Covering a molecule with small reduced density matrices: 8 electrons in 7 orbitals of the triplet [CH]ON=C with its C1–O–N–C4 dihedral at 90°

The triplet C₂H₃NO (SMILES [CH]ON=C, with its heavy atoms numbered from the left), turned about its O–N bond so that the dihedral C1–O–N–C4 is 90° (from 0°). Bond lengths in Å: O–N 1.32; N–C4 1.28. We keep 8 electrons in 7 localized ROHF/6-31G orbitals of the triplet, and freeze the other 22. Filled in the mean field: 1 = σ(O–N), 2 = p(O), 3 = π(N–C4). Half filled: 4 = sp(C1), 5 = p(C1). Empty: 6 = π*(N–C4), 7 = σ*(O–N).

H = Σ h_pq E_pq + ½ Σ (pq|rs)(E_pq E_rs − δ_qr E_ps), where E_pq = a_p†a_q + b_p†b_q, and a and b annihilate up and down electrons. Our bounds are for this finite model, defined by these rounded integrals, with h_pq = h_qp, (pq|rs) = (qp|rs) = (rs|pq) and all others zero. Repulsion integrals under 8 were replaced by their mean field. All energies are in millihartree.
h11 = −4458, h22 = −3765, h33 = −2750, h44 = −2666, h55 = −2598, h66 = −2429, h77 = −3268, h12 = −3, h13 = 15, h14 = 61, h15 = 1, h16 = −23, h17 = −289, h23 = 1, h24 = −1, h25 = 267, h34 = −40, h35 = 1, h36 = −459, h46 = 35, h47 = −55, h56 = −3, h57 = 1, h67 = −5
(11|11) = 806, (11|22) = 601, (11|33) = 411, (11|44) = 306, (11|55) = 326, (11|66) = 413, (11|77) = 744, (22|22) = 722, (22|33) = 281, (22|44) = 353, (22|55) = 401, (22|66) = 286, (22|77) = 554, (33|33) = 499, (33|44) = 202, (33|55) = 201, (33|66) = 502, (33|77) = 451, (44|44) = 604, (44|55) = 501, (44|66) = 199, (44|77) = 286, (55|55) = 544, (55|66) = 200, (55|77) = 303, (66|66) = 530, (66|77) = 456, (77|77) = 757
(12|12) = 42, (13|13) = 15, (14|14) = 8, (16|16) = 14, (17|17) = 205, (25|25) = 68, (27|27) = 25, (36|36) = 160, (37|37) = 17, (45|45) = 47, (67|67) = 21
(11|14) = −34, (11|16) = 8, (11|17) = 58, (11|25) = −106, (11|34) = 9, (11|36) = 127, (11|47) = 16, (22|14) = −9, (22|16) = 8, (22|17) = 165, (22|25) = −118, (22|36) = 57, (22|46) = −20, (33|14) = −18, (33|17) = −93, (33|25) = −30, (33|36) = 49, (33|46) = 14, (33|47) = 17, (44|13) = −9, (44|14) = 15, (44|17) = 44, (44|25) = 53, (44|34) = 11, (44|36) = 27, (44|46) = −17, (44|47) = −20, (55|14) = 12, (55|17) = 59, (55|25) = 53, (55|34) = 9, (55|36) = 28, (55|46) = −15, (55|47) = −13, (66|14) = −19, (66|17) = −91, (66|25) = −33, (66|36) = 25, (66|46) = 16, (66|47) = 18, (77|14) = −33, (77|16) = 8, (77|25) = −97, (77|34) = 8, (77|36) = 149, (77|47) = 23
(12|15) = −15, (12|27) = 29, (12|57) = −12, (13|16) = 13, (13|37) = −15, (13|67) = −16, (14|25) = 8, (14|36) = −9, (15|27) = −11, (16|37) = −14, (16|67) = −15, (17|25) = −42, (17|36) = −51, (17|46) = −14, (17|47) = −16, (24|45) = 12, (25|36) = −11, (27|57) = −10, (34|36) = 10, (36|47) = 9, (37|67) = 18

We want to raise a lower bound on the energy E of the lowest triplet by treating small clusters of orbitals exactly. Which clusters should they be, and how much does it matter that they agree where they overlap? The variational 2-RDM (two-electron reduced density matrix) lower bound, or bootstrap, is a semidefinite program. Its unknowns are the one- and two-body moments (expectation values), and it minimizes ⟨H⟩ under conditions that the true state meets. The moments that it finds, the minimizer, need not be those of any state. They can be taken real, and averaged over spin rotations. For an open shell, averaging over rotations makes the program smaller but the bound weaker. We start with the sum rules ⟨N⟩ = 8, ⟨E_pq N⟩ = 8⟨E_pq⟩ and ⟨S²⟩ = 2, and with ⟨O†O⟩ ≥ 0 for every O that removes two electrons (the P condition), adds two (Q) or moves one (G). At each step we try several further conditions, and keep the cheapest that gains at least nine tenths as much as the best.

For orbital 1, say, α1 = a1†a1, β1 = b1†b1, α1′ = 1 − α1, n1 = E11, m1 = 2 − n1, q1 = n1 − 1, S1 is its spin, and z1, s1 and d1 project on zero, single and double occupation. A configuration lists the number of electrons in each orbital. The upper bound comes from a trial state, here the lowest triplet eigenvector, at −16228.781. Its main configurations, with their weights rounded down, are 2221100 94.3%, 2201120 4.3%, 0221102 0.73%, 1211111 0.19%, 1121201 0.08%, 0201122 0.04%. Numbers are computed in floating point unless they are called proved. Proved bounds are rounded outwards. Unproved energies and gains can be off by 1 in their last digit, as we round them so that they add up. Working uses the printed numbers, an expectation value given without working uses the unrounded moments, and a 0 may be a small number rounded.

Step 1. P, Q and G give −16234.975, which leaves a gap of 6.194. We show a few of the moments, rounded, in units of 10⁻⁴. We mostly pick ones that differ a lot from the trial state's, or that a test below depends on.
moment | meaning | trial state | minimizer
d6 | π*(N–C4) doubly occupied | 443 | 480
s4 | sp(C1) singly occupied | 9993 | 9280
s5 | p(C1) singly occupied | 9986 | 9291
S3·S5 | spin correlation of π(N–C4) and p(C1) | 0 | 208
S5·S6 | spin correlation of p(C1) and π*(N–C4) | 1 | 224
E63² | a pair from π(N–C4) to π*(N–C4) | −4108 | −4240
E71² | a pair from σ(O–N) to σ*(O–N) | −1756 | −1849
Against the trial state, the minimizer changes the terms of H that move no electrons by +10.93. Among the others, it saves most on moving a pair from π(N–C4) to π*(N–C4) (−2.11), then a pair from σ(O–N) to σ*(O–N) (−1.90), then two electrons from σ(O–N) and p(O) to p(C1) and σ*(O–N) (−1.85).

Erdahl's T1 condition is ⟨O†O + OO†⟩ ≥ 0 for any sum O of products of three annihilators. The three-body terms cancel. T2 is like T1, but for products of a creator followed by two annihilators. The negative eigenvalues of the whole T1 matrix, over spin orbitals, add up to −2477 in those units, with most weight on products of the orbitals 356 (23%), 346 (21%), 147 (6%) and 367 (4%). Those of T2 add up to −8855, led by 5†36 (7%), 6†56 (7%), 3†35 (6%) and 3†34 (6%).

To find the numbered tests, we scan thousands of simple inequalities at the minimizer, and pick a few that it breaks, favouring short ones with a large estimated gain.

(1) The spin of p(C1) can couple to π*(N–C4) only while that holds one electron, and S5·S6 is −¾ in a singlet and ¼ in a triplet. So S5·S6 ≤ ¼ s6.
⟨¼ s6 − S5·S6⟩ = ¼(74) − 224 = −205.5, which is impossible. The trial state gives 6.6.

(2) X = α3′ + α5 + β6 − β3′ − α6 takes integer values, so X(X − 1) ≥ 0.
⟨½X(X − 1)⟩ = ⟨β3′ + α6 − α3′β3′ + α3′α5 − β3′α5 − α3′α6 + β3′α6 + α3′β6 − β3′β6 − α5α6 + α5β6 − α6β6⟩ = 499 + 517 − 481 + 160 − 299 − 498 + 487 + 487 − 498 − 319 + 170 − 480 = −255, which is impossible. The trial state gives 12.

We can ask that a few orbitals have a positive reduced density matrix, with only the electron numbers and spins that the other orbitals can complete. Its higher moments are new unknowns, shared with any other condition on those orbitals.
A condition's cost is its number of Lagrange multipliers: one for an equation or inequality, and r(r + 1)/2 for each spin block with r rows, which makes 3724 for P, Q and G. Its least eigenvalue is that of its matrix at the current minimizer, in the moments' units, with a row for each distinct product of operators. Its gain is the rise in the bound when we add it and solve again. A density matrix has a row for each allowed state. Higher moments are chosen to make the least eigenvalue as large as possible, even where kept conditions share them.
We rank the small sets of orbitals by an estimate of their gain, and try the leading ones and a few others.
condition | cost | least eigenvalue | gain
density matrix of {5,6} | 15 | −103 | 0.264
density matrix of {3,4,5} | 104 | −25 | 0.526
density matrix of {3,5,6} | 104 | −27 | 0.765
density matrix of {4,5,6} | 104 | −27 | 0.506
We keep the density matrix of {3,5,6}, and the gap falls to 5.429.

T2′ extends T2 by letting each of its two squares add its own single annihilators, on any of the same orbitals, to O. Braces limit O to some orbitals. Doublet or quartet limits O to that spin. Three-positivity is ⟨O†O⟩ ≥ 0 for every O with terms of degree one and three, with the three-body moments as new unknowns.
How much of that density matrix was needed? Each of these follows from it, and is tried in its place.
condition | cost | least eigenvalue | gain | part of its gain
T1 on {3,5,6} | 37 | −273 | 0.703 | 92%
quartet T2 on {3,5,6} | 45 | 1.2 | 0.000 | 0%
density matrices of {3,5}, {3,6} and {5,6} | 45 | −103 | 0.715 | 93%
T2′ on {3,5,6} | 606 | −298 | 0.713 | 93%
T1 on {3,5,6} plus T2′ on {3,5,6} | 643 | – | 0.741 | 97%
three-positivity on {3,5,6} | 1094 | −170 | 0.752 | 98%

Step 2.
moment | meaning | trial state | minimizer
q4 | excess electrons in sp(C1) | 1 | 367
s4 | sp(C1) singly occupied | 9993 | 9608
z2 | p(O) empty | 2 | 21
S3·S4 | spin correlation of π(N–C4) and sp(C1) | 0 | 209
E71² | a pair from σ(O–N) to σ*(O–N) | −1756 | −1853

(3) The spin of p(O) can't pair fully with σ(O–N) and p(C1) at once. They have spin j ≤ 1, and its product with a spin ½ is at least −(j + 1)/2. So S2·(S1 + S5) ≥ −s2.
⟨s2 + S1·S2 + S2·S5⟩ = 12 + (−6) + (−21) = −15, which is impossible. The trial state gives 10.5.

(4) W = S3·S6 − 2 S3·S4 vanishes unless π(N–C4) has an unpaired electron. If only orbital 6 has one too, W ≥ −¾, and if only 4 has, W ≥ −½. If both have, W is −¼ in the quartet and ¼ ± ½√7 in the doublets. So, rounding down, W ≥ −(9/8) s3.
⟨(9/8) s3 + S3·S6 − 2 S3·S4⟩ = (9/8)(39) + (−17) − 2(209) ≈ −391, which is impossible. The trial state gives 17.6.

An independent density matrix keeps its higher moments to itself, which matters only if it has two or more orbitals in common with another.
condition | cost | least eigenvalue | gain if independent | gain
density matrix of {1,2,5} | 104 | −2.7 | – | 0.405
density matrix of {3,4,5} | 104 | −25 | 0.328 | 0.332
density matrix of {3,4,6} | 104 | −25 | 0.883 | 0.886
density matrix of {3,4,7} | 104 | −26 | – | 0.470
density matrix of {4,5,6} | 104 | −21 | 0.270 | 0.278
We keep the density matrix of {3,4,6}, and the gap falls to 4.543.

Step 3.
moment | meaning | trial state | minimizer
q4 | excess electrons in sp(C1) | 1 | 97
s4 | sp(C1) singly occupied | 9993 | 9895
m1n7 | holes in σ(O–N) times electrons in σ*(O–N) | 344 | 416
S1·S4 | spin correlation of σ(O–N) and sp(C1) | −1 | 41
E71² | a pair from σ(O–N) to σ*(O–N) | −1756 | −1860

The negative eigenvalues of T1 add up to −1102, led by 367 (10%), 147 (10%), 137 (9%) and 346 (8%). Those of T2 add up to −4632, led by 4†17 (4%), 6†17 (3%), 1†36 (3%) and 6†36 (3%).

(5) This tests the spins and occupations of σ(O–N), sp(C1) and σ*(O–N) with the T1 operators u = a1b4a7 and v = b1a4a7, writing (u,v) for ⟨u†v + vu†⟩.
(u,u) = ⟨α1β4α7 + α1′β4′α7′⟩ = ⟨α1′ − α1′β4 − α1′α7 + β4α7⟩ = 110 − 76 − 110 + 62 = −14, which is already impossible
(v,v) = ⟨β1α4α7 + β1′α4′α7′⟩ = ⟨β1′ − β1′α4 − β1′α7 + α4α7⟩ = 110 − 76 − 98 + 69 = 5
(u,v) = ⟨−a1†b4†b1a4⟩ = 28
For O = 2u − v, (O,O) = 4(−14) + 5 − 4(28) = −163, which is impossible. The trial state gives 33.

condition | cost | least eigenvalue | gain if independent | gain
density matrix of {1,2,5} | 104 | −3.9 | – | 0.231
density matrix of {1,2,6} | 104 | −0.41 | – | 0.007
density matrix of {1,3,4} | 104 | −4.4 | 0.119 | 0.121
density matrix of {1,4,5} | 104 | −4.2 | – | 0.185
density matrix of {1,4,7} | 104 | −4.5 | – | 0.254
density matrix of {3,4,7} | 104 | −3.0 | 0.110 | 0.115
We keep the density matrix of {1,4,7}, and the gap falls to 4.289.

In one more step we solve with 6 conditions, but the one that we would keep narrows the gap by only 5%. We stop without it.

These three additions cost 312. Leaving out each addition in turn would lose 0.851, 0.819 and 0.254. For comparison, P, Q and G would leave 2.892 with the density matrices of all triples at a cost of 3640, or 1.860 with all of T1 at a cost of 6958, or 0.191 with all of T2′ at a cost of 74781.

For the member of the multiplet with Sz = S, which S₊ annihilates, instead of the average over rotations, P, Q and G alone would cost 10675 and leave an energy gap of 2.674.

For the conditions that we kept, the Lagrange multipliers write H as a constant plus terms with nonnegative expectation values (a sum-of-squares certificate, too long to print). Rounding them and the trial state, checking in exact arithmetic and rounding the result outwards proves −16233.071 ≤ E ≤ −16228.781.
Evaluating the certificate in the trial state shows where the remaining gap is, rounded so as to add up: 0.097 in P, 0.900 in Q, 3.056 in G, 0.058 in the density matrix of {3,5,6}, 0.033 in the density matrix of {3,4,6} and 0.145 in the density matrix of {1,4,7}.